Choosing moments to bound the energy of a seven-site cluster with 11 bonds in the Hubbard model

The seven sites have one orbital each, and the 11 bonds are 1–2–3–4–5–6, 1–4, 1–6, 2–4, 2–5, 2–6 and 3–7. The Hamiltonian is H = −t Σ hᵢⱼ + U Σ nᵢ↑nᵢ↓, where hᵢⱼ = Σσ (c†ᵢσ cⱼσ + h.c.) hops along a bond. Here t = −1 and U = 3, so energies are in units of |t|.

E₀ is the lowest energy of this finite lattice model with seven electrons. Which of 10 families of constraints raise a lower bound on it most cheaply?

Bounds are rounded outwards (lower ones down, upper ones up), and in the table of candidates, shares between 1.5% and 2% are rounded down. Unless stated otherwise, gaps and percentages come from the printed numbers.

The one-electron levels are −2.237, −1.574, −0.854, 0 (twice), 1.128 and 3.538, so seven free electrons leave an open shell, with one in the two orbitals at 0, at a total of −9.33. With the interaction, the best determinant found gives E₀ ≤ −4.56871, and a Lanczos vector of spin 1/2 over 1225 determinants gives E₀ ≤ −5.15007. Their difference, 0.58136, serves as the correlation energy.

A ground state chosen with total Sᶻ = ½ makes the matrix ⟨A†B⟩ positive semidefinite for A, B in any list of operators, and has ⟨A†(Σnᵢ − 7)⟩ = ⟨A†(Sᶻ − ½)⟩ = 0, so the least ⟨H⟩ under these conditions is a lower bound. The first list has 1, cᵢσ, nᵢ, nᵢ↑nᵢ↓, cᵢ↑cᵢ↓, the spins Sᵢ and their adjoints. Averaging over the symmetry (1↔5) leaves 223 unknown moments, and the bound is −8.82807. No state has the optimal moments found. They make site 2 empty, single and double with probabilities p₀ = 0.000, p₁ = 1.000 and p₂ = 0.000, for which Cauchy–Schwarz limits √(⟨h₁₂⟩² + ⟨h₂₃⟩² + ⟨h₂₄⟩² + ⟨h₂₅⟩² + ⟨h₂₆⟩²) to √(8p₁)(√p₀ + √p₂) = 0.00, yet they have √(0.856² + 0.713² + 0.782² + 0.856² + 1.065²) = 1.93.

At site 1 the equations of motion are
  [c₁↑, H] = c₂↑ + c₄↑ + c₆↑ + 3n₁↓c₁↑,
  [n₁↓c₁↑, H] = 3n₁↓c₁↑ + (n₁↓c₂↑ − S⁻₁c₂↓ + c†₂↓c₁↑c₁↓) + (n₁↓c₄↑ − S⁻₁c₄↓ + c†₄↓c₁↑c₁↓) + (n₁↓c₆↑ − S⁻₁c₆↓ + c†₆↓c₁↑c₁↓).
They suggest some of these 10 candidates, each taken together with adjoints, spin-rotated images and i ↔ j:
- Hubbard operators: nᵢ↓cᵢ↑ on the 7 sites
- bond hops: c†ᵢσ cⱼσ′ on the 11 bonds
- spin-dressed electrons: Sᶻᵢcⱼ↑ + S⁻ᵢcⱼ↓ on the 11 bonds
- charge-dressed electrons: nᵢcⱼ↑ on the 11 bonds
- electron triples: cᵢ↑cᵢ↓cⱼ↑ on the 11 bonds
- exchange operators: Sᵢ·Sⱼ on the 11 bonds
- distant spin dressings: Sᶻᵢcₖ↑ + S⁻ᵢcₖ↓ on the 7 pairs i, k two bonds apart
- distant pairs: cᵢσ cₖσ′ on the 7 pairs i, k two bonds apart
- two-site density matrices: ρ ⪰ 0 on the 11 bonds
- three-site density matrices: ρ ⪰ 0 on the 18 connected triples

Each round tries every candidate left. The table gives the share of the remaining gap that it closes, and in brackets the moments that it adds. Of those that close at least 2% and a third of the round's largest share, the best per added moment is kept. A row ends when its family is kept, and too large means over 3500 moments. Nothing tried in round 6 reaches 2%, so we stop there. Figures for sets whose bounds aren't printed use unrounded values.

candidate | round 1 | round 2 | round 3 | round 4 | round 5 | round 6
Hubbard operators | 73% (94)
bond hops | 66% (560) | 10% (528) | 6% (405) | 3% (341) | 1.6% (198) | too large
spin-dressed electrons | 0% (455) | 51% (529)
charge-dressed electrons | 46% (408) | 13% (464) | 14% (706) | 14% (844) | 10% (585)
electron triples | 0% (388) | 0% (356) | 0.5% (318) | 0.2% (318) | 1% (120) | too large
exchange operators | 0% (130) | 0% (130) | <0.1% (112) | 0.2% (72) | <0.1% (36) | too large
distant spin dressings | 0% (241) | 28% (298) | 43% (576)
distant pairs | 9% (148) | 0% (126) | 2% (126) | 0% (109) | 0% (92) | too large
two-site density matrices | 31% (48) | 3% (0) | 0.4% (0) | 1% (0) | 0% (0) | 0% (0)
three-site density matrices | 61% (2020) | 42% (1938) | 42% (1601) | 35% (1482)

round | added | moments | largest block | seconds for the kept set | E₀ ≥ | gap/correlation energy
1 | Hubbard operators | 317 | 17 | 0.1 | −6.16148 | 174%
2 | spin-dressed electrons | 846 | 28 | 0.5 | −5.64883 | 86%
3 | distant spin dressings | 1422 | 39 | 1.9 | −5.43590 | 49%
4 | three-site density matrices | 2904 | 39 | 14 | −5.33465 | 32%
5 | charge-dressed electrons | 3489 | 55 | 20 | −5.31591 | 29%

The spin-dressed electrons work together with the Hubbard operators: they raise the bound by under 0.001 in round 1, but by 0.51265 in round 2. Once the Hubbard operators are in, the gain from bond hops falls from 2.424 to 0.105. Leaving one family out of the final set multiplies its gap by 4.7 (Hubbard operators), 2.5 (spin-dressed electrons), 1.51 (distant spin dressings), 1.49 (three-site density matrices) and 1.11 (charge-dressed electrons).

Here are some uncertified moments of the optima found, beside the symmetry-averaged trial state's. Spin correlations are left out where the energy needn't fix them yet.

moment | round 1 | round 2 | round 5 | trial state
⟨n₁⟩ | 0.990 | 0.971 | 0.984 | 1.073
⟨n₂⟩ | 1.108 | 1.174 | 1.174 | 1.251
⟨n₃⟩ | 0.964 | 0.970 | 0.968 | 0.953
⟨n₄⟩ | 0.998 | 0.986 | 0.979 | 0.867
⟨n₆⟩ | 0.982 | 0.968 | 0.958 | 0.859
⟨n₁↑n₁↓⟩ | 0.072 | 0.089 | 0.105 | 0.158
⟨n₂↑n₂↓⟩ | 0.194 | 0.277 | 0.276 | 0.345
⟨n₃↑n₃↓⟩ | 0.116 | 0.128 | 0.137 | 0.138
⟨n₄↑n₄↓⟩ | 0.092 | 0.118 | 0.126 | 0.091
⟨n₆↑n₆↓⟩ | 0.093 | 0.110 | 0.114 | 0.087
⟨h₁₂⟩ | −0.656 | −0.698 | −0.670 | −0.835
⟨h₁₄⟩ | −0.592 | −0.553 | −0.532 | −0.474
⟨h₁₆⟩ | −0.781 | −0.725 | −0.727 | −0.710
⟨h₂₃⟩ | −0.722 | −0.727 | −0.761 | −0.722
⟨h₂₄⟩ | −0.662 | −0.733 | −0.693 | −0.720
⟨S₁·S₂⟩ | – | −0.098 | −0.069 | −0.125
⟨S₁·S₄⟩ | – | −0.133 | −0.062 | 0.015
⟨S₁·S₆⟩ | – | −0.164 | −0.150 | −0.105
⟨S₂·S₃⟩ | – | −0.102 | −0.089 | −0.080

The mean occupations per one-electron orbital, each rounded on its own, are:

level | round 1 | round 2 | round 5 | trial state
−2.237 | 1.935 | 1.929 | 1.893 | 1.900
−1.574 | 1.818 | 1.885 | 1.852 | 1.868
−0.854 | 1.505 | 1.610 | 1.577 | 1.758
0.000 | 0.792 | 0.690 | 0.735 | 0.629
1.128 | 0.139 | 0.139 | 0.149 | 0.155
3.538 | 0.019 | 0.058 | 0.060 | 0.062

With the multipliers checked in interval arithmetic, the families kept give −5.31591 ≤ E₀ ≤ −5.15007. For other values of U, here is the bracket with the first list and Hubbard operators, and the share of it that one more family closes. Families that would need 1800 moments or more in the original model are left out.

U | −8 | −2 | 1 | 2 | 4 | 8 | 16
E₀ ≤ | −28.726 | −13.352 | −7.715 | −6.319 | −4.284 | −2.626 | −1.428
E₀ ≥ | −30.193 | −13.835 | −7.940 | −6.944 | −5.533 | −3.872 | −2.338
bond hops | 9% | 9% | 4% | 8% | 12% | 13% | 13%
spin-dressed electrons | 12% | 15% | 47% | 50% | 54% | 71% | 80%
charge-dressed electrons | 33% | 28% | 20% | 16% | 12% | 14% | 13%
electron triples | 0% | 0% | 0% | 0% | 0% | 0% | 1%
exchange operators | 0% | 0% | 0% | 0% | 0% | 0% | 0%
distant spin dressings | 13% | 26% | 56% | 39% | 23% | 17% | 10%
distant pairs | 0% | 0% | 0% | 0% | 0% | 0% | 0%
two-site density matrices | 15% | 6% | 2% | 2% | 4% | 8% | 12%